The three lowest ³D levels of O⁶⁺, with the nucleus screened at κ = 0.06

Two electrons move in continuous space around a fixed nucleus of charge 8. In atomic units,
H = p₁²/2 + p₂²/2 − 8exp(−0.06r₁)/r₁ − 8exp(−0.06r₂)/r₂ + 1/r₁₂.
The ³D sector has L = 2, even parity and antisymmetry in the positions of 1 and 2. Its continuum starts at E∞, the screened 1s energy of O⁷⁺. Enclose its lowest levels E₁ ≤ E₂ ≤ E₃, relative to the binding energies Bₖ = E∞ − Eₖ, taking the bound on E₄ from a homotopy.

Bounds and the final ranges are rounded outwards (lower ends down, upper ends up), but Ritz values along the path to the nearest. Gaps, shortfalls and margins come from the printed numbers, unless stated otherwise.

The start. Dropping 1/r₁₂ leaves H(0), two electrons in −8exp(−0.06r)/r. Counting nodes in interval arithmetic gives −31.52268664 ≤ E∞ ≤ −31.52268663. Every other orbital lies above −7.6, and twice that exceeds E∞, so below E∞ one electron stays in 1s. Screening raises a level by between 0 and 0.48:
orbital | Coulomb | screened ≥ | Coulomb + 0.48
3d | −3.5556 | −3.0940 | −3.0756
4d | −2.0000 | −1.5559 | −1.5200
5d | −1.2800 | −0.8570 | −0.8000
6d | −0.8889 | −0.4902 | −0.4089
7d | −0.6531 | −0.2812 | −0.1731
8d | −0.5000 | −0.1567 | −0.0200
9d | −0.3951 | −0.0818 | 0.0849
Adding E∞, the lowest ³D levels of H(0) are at least −34.6167 (1s3d), −33.0786 (1s4d), −32.3797 (1s5d), −32.0129 (1s6d), −31.8039 (1s7d), −31.6794 (1s8d) and −31.6045 (1s9d).

The homotopy. H(t) = H(0) + t/r₁₂ increases with t, so a lower bound on a level holds for all later t. Each step picks a t at which level j is still under the known bound ρ on level j + 1, and bounds level j by Temple's inequality, Eⱼ ≥ ⟨H⟩ − σ²/(ρ − ⟨H⟩), for a function of 147 terms with variance σ². It starts from H(0)'s level 7, and rounds each bound down:
t | known | ⟨H(t)⟩ | σ² | new
0.715 | E₇ ≥ −31.6045 | −31.60595 | 2.32e-6 | E₆ ≥ −31.6076
1 | E₆ ≥ −31.6076 | −31.66467 | 6.51e-6 | E₅ ≥ −31.6648
1 | E₅ ≥ −31.6648 | −31.79987 | 0.00209 | E₄ ≥ −31.8154
So the index falls from 7 to 4, and that level's Ritz value at t = 1 is −31.8153.

The lowest Ritz values along the path, in the homotopy's space of 147 terms:
t | E₁ | E₂ | E₃ | E₄ | E₅
0 | −34.6166 | −33.0785 | −32.3797 | −32.0128 | −31.8038
0.25 | −34.3990 | −32.9568 | −32.3028 | −31.9606 | −31.7668
0.5 | −34.1884 | −32.8391 | −32.2285 | −31.9103 | −31.7312
0.75 | −33.9846 | −32.7253 | −32.1568 | −31.8619 | −31.6972
1 | −33.7876 | −32.6155 | −32.0877 | −31.8153 | −31.6647

Temple and Lehmann. Take the bound on E₄ as ρ = −31.8154. No level lies between E₃ and ρ, so (H − E₃)(H + 31.8154) ≥ 0. Any ψ with ⟨H⟩ < −31.8154 and variance σ² then gives E₃ ≥ ⟨H⟩ − σ²/(−31.8154 − ⟨H⟩). Temple's bound uses the third Rayleigh–Ritz function, and Lehmann's the function that maximizes the right-hand side, among
ψ = [w₂²P(Ω) + w₁w₂P(Ω − 2) + w₁²P(Ω − 4)] exp(−8r₁ − 1.1r₂) + [w₂²P(Ω − 2) + w₁w₂P(Ω − 3)] exp(−8r₁ − 8r₂) − (1 ↔ 2),
where wⱼ = xⱼ + iyⱼ, and each P(n) is any polynomial of degree n in r₁, r₂, r₁₂ (absent for n < 0). The table gives the Ritz upper bound, that function's variance, the two lower bounds, and the gap from Lehmann to Ritz.
Ω | terms | Ritz | σ² | Temple | Lehmann | gap/B₃ | seconds
1 | 4 | −0.80 | 344 | – | – | – | 0.04
2 | 12 | −32.024 | 0.0495 | −32.27 | −32.111 | 0.15 | 0.2
3 | 28 | −32.073 | 0.0608 | −32.31 | −32.092 | 0.034 | 0.3
4 | 57 | −32.0861 | 0.0169 | −32.149 | −32.0882 | 0.0037 | 0.8
5 | 103 | −32.08759 | 0.00174 | −32.0940 | −32.08802 | 7.6e-4 | 2
6 | 171 | −32.087685 | 1.19e-4 | −32.08813 | −32.087742 | 1.0e-4 | 4
Up to Ω = 1 the Ritz value exceeds −31.8154, so no lower bound is given. Interval arithmetic certifies −32.087742 ≤ E₃ ≤ −32.087685, and the upper bound gives the scale B₃ ≈ 0.5650.

A certificate of 10 terms:
ψ = (1 − 1.3r₂ + 0.491r₂² − 0.0548r₂³ − 0.00000157r₁r₁₂²) w₂² exp(−8r₁ − 1.1r₂) + (−0.00062 + 0.000225r₁₂) w₁w₂ exp(−8r₁ − 1.1r₂) + (−0.0326 − 0.951r₂ + 0.632r₁₂) w₂² exp(−8r₁ − 8r₂) − (1 ↔ 2)
has ⟨H⟩ ≈ −31.87990 and σ² ≈ 0.01368. Subtracting 0.01368/0.0645 gives E₃ ≥ −32.0920, which is 0.0076 B₃ short of the upper bound. Refitting without each term in turn, with unrounded coefficients, multiplies the shortfall by 2.5, 2.9, 3.6, 4.7, 1.0, 1.0, 1.0, 1.0, 1.1, 1.3.

Where the slack in E₃ is. By quadrature, each range of the larger distance holds these shares of the Ritz function's probability and variance:
max(r₁, r₂) | probability at Ω = 5 | σ² at Ω = 2 | σ² at Ω = 5
below 0.06 | < 0.1% | < 0.1% | 1.1%
0.06 to 0.6 | 0.7% | 48.6% | 78.0%
0.6 to 5 | 39.3% | 45.8% | 18.6%
5 to 10 | 59.8% | 5.1% | 1.3%
above 10 | 0.2% | 0.5% | 1.0%

Level 2. The lower bound on E₃, rounded down, now serves as ρ = −32.088, with
ψ = [w₂²P(Ω) + w₁w₂P(Ω − 2) + w₁²P(Ω − 4)] exp(−8r₁ − 2.3r₂) + [w₂²P(Ω − 2) + w₁w₂P(Ω − 3)] exp(−8r₁ − 8r₂) − (1 ↔ 2).
Ω | terms | Ritz | σ² | Temple | Lehmann | gap/B₂ | seconds
1 | 4 | −32.284 | 0.837 | −36.6 | −33.8 | 1.4 | 0.04
2 | 12 | −32.581 | 0.188 | −32.97 | −32.671 | 0.082 | 0.2
3 | 28 | −32.6126 | 0.0312 | −32.673 | −32.6188 | 0.0057 | 0.2
4 | 57 | −32.61532 | 0.00279 | −32.6207 | −32.61575 | 3.9e-4 | 0.6
5 | 103 | −32.615487 | 1.82e-4 | −32.61584 | −32.615516 | 2.7e-5 | 1
6 | 171 | −32.6154950 | 8.52e-6 | −32.615512 | −32.6154971 | 1.9e-6 | 4
At Ω = 2, by the unrounded values, Lehmann gives up about 0.015 in ⟨H⟩ to cut σ² from 0.188 to 0.0499. So −32.6154971 ≤ E₂ ≤ −32.6154950, and the upper bound gives the scale B₂ ≈ 1.093.

A certificate of 9 terms:
ψ = (1 − 0.15r₂ − 0.14r₁r₂ + 0.14r₁r₁₂ − 0.15r₂³ + 0.037r₁r₂² − 0.037r₁r₁₂²) w₂² exp(−8r₁ − 2.3r₂) + (−0.51r₂ + 0.5r₁₂) w₂² exp(−8r₁ − 8r₂) − (1 ↔ 2)
has ⟨H⟩ ≈ −32.60399 and σ² ≈ 0.00985. Subtracting 0.00985/0.51599 gives E₂ ≥ −32.6231, which is 0.0070 B₂ short of the upper bound. Refitted without each term in turn, the shortfall grows by factors of 26, 1.8, 1.9, 1.9, 160, 1.6, 1.6, 1.1, 1.7.

Uncertified moments of three trial functions for E₂, where a cusp is the mean logarithmic slope of ψ at contact:
function | Ritz, Ω = 2 | Lehmann, Ω = 2 | Ritz, Ω = 6
⟨r₁⟩ = ⟨r₂⟩ | 1.429 | 1.356 | 1.612
⟨r₁₂⟩ | 2.678 | 2.534 | 3.043
⟨1/r₁₂⟩ | 0.4864 | 0.5340 | 0.4315
cusp in r₁ (Kato's value: −8) | −8.001 | −8.000 | −8.000

Level 1. The lower bound on E₂, rounded down, now serves as ρ = −32.62, with
ψ = [w₂²P(Ω) + w₁w₂P(Ω − 2) + w₁²P(Ω − 4)] exp(−8r₁ − 3r₂) + [w₂²P(Ω − 2) + w₁w₂P(Ω − 3)] exp(−8r₁ − 8r₂) − (1 ↔ 2).
Ω | terms | Ritz | σ² | Temple | Lehmann | gap/B₁ | seconds
0 | 1 | −33.56 | 0.815 | −34.43 | −34.43 | 0.38 | 0.03
1 | 4 | −33.76978 | 0.10604 | −33.863 | −33.814 | 0.020 | 0.05
2 | 12 | −33.78682 | 0.0125 | −33.798 | −33.7899 | 0.0014 | 0.2
3 | 28 | −33.78762 | 8.24e-4 | −33.78833 | −33.78797 | 1.5e-4 | 0.4
4 | 57 | −33.787643 | 7.48e-5 | −33.787708 | −33.787689 | 2.0e-5 | 1
5 | 103 | −33.7876445 | 9.18e-6 | −33.7876524 | −33.7876503 | 2.6e-6 | 2
So −33.7876503 ≤ E₁ ≤ −33.7876445, and the upper bound gives the scale B₁ ≈ 2.265.

A certificate of 8 terms:
ψ = (1 + 0.87r₂ + 0.097r₁₂ − 0.13r₁r₂ + 0.13r₁r₁₂ − 0.027r₁₂² + 0.17r₂³) w₂² exp(−8r₁ − 3r₂) + (0.14) w₂² exp(−8r₁ − 8r₂) − (1 ↔ 2)
has ⟨H⟩ ≈ −33.78753 and σ² ≈ 0.00235. Subtracting 0.00235/1.16753 gives E₁ ≥ −33.7896, which is 8.6e-4 B₁ short of the upper bound. Refitted without each term in turn, the shortfall grows by factors of 70, 22, 3.2, 2.2, 2.2, 2.1, 6.9, 1.4.

What mattered for E₁. With the space at Ω = 4 restricted in one way at a time, the unrounded bounds lie this far from the unrounded Ritz value at Ω = 5, in units of B₁:
restriction | terms | Ritz above | Lehmann below
full space | 57 | 3.3e-7 | 2.0e-5
without exp(−8r₁ − 8r₂) | 46 | 1.5e-6 | 5.9e-5
no r₁₂ in P | 29 | 1.1e-4 | 0.0039
even powers of r₁₂ in P | 38 | 1.3e-5 | 0.0011
P linear in r₁₂ | 45 | 1.9e-6 | 1.7e-4
P quadratic in r₁₂ | 53 | 3.9e-7 | 2.8e-5
only the factor w₂² | 45 | 1.9e-6 | 7.7e-5

What the starting level buys:
start at t = 0 | steps in t | E₄ ≥ | margin over E₃'s upper bound, in B₃
E₄ ≥ −32.0129 | none | −32.0129 | 0.13
E₅ ≥ −31.8039 | 1 | −31.8164 | 0.48
E₆ ≥ −31.6794 | 0.865, 1 | −31.8155 | 0.48
E₇ ≥ −31.6045 | 0.715, 1, 1 | −31.8154 | 0.48

What follows. One unit of energy is about 27.211 eV, and the approximate values come from the lower ends. The last 2 columns show how far each lower bound falls short of the best upper one, divided by that level's scale.
k | Bₖ | ≈ Bₖ in eV | H(0) | Lehmann
1 | 2.2649578 to 2.2649637 | 61.6 | 0.37 | 2.6e-6
2 | 1.0928083 to 1.0928105 | 29.7 | 0.42 | 1.9e-6
3 | 0.564998 to 0.565056 | 15.4 | 0.52 | 1.0e-4
The fourth ³D level is bound by at most 0.30.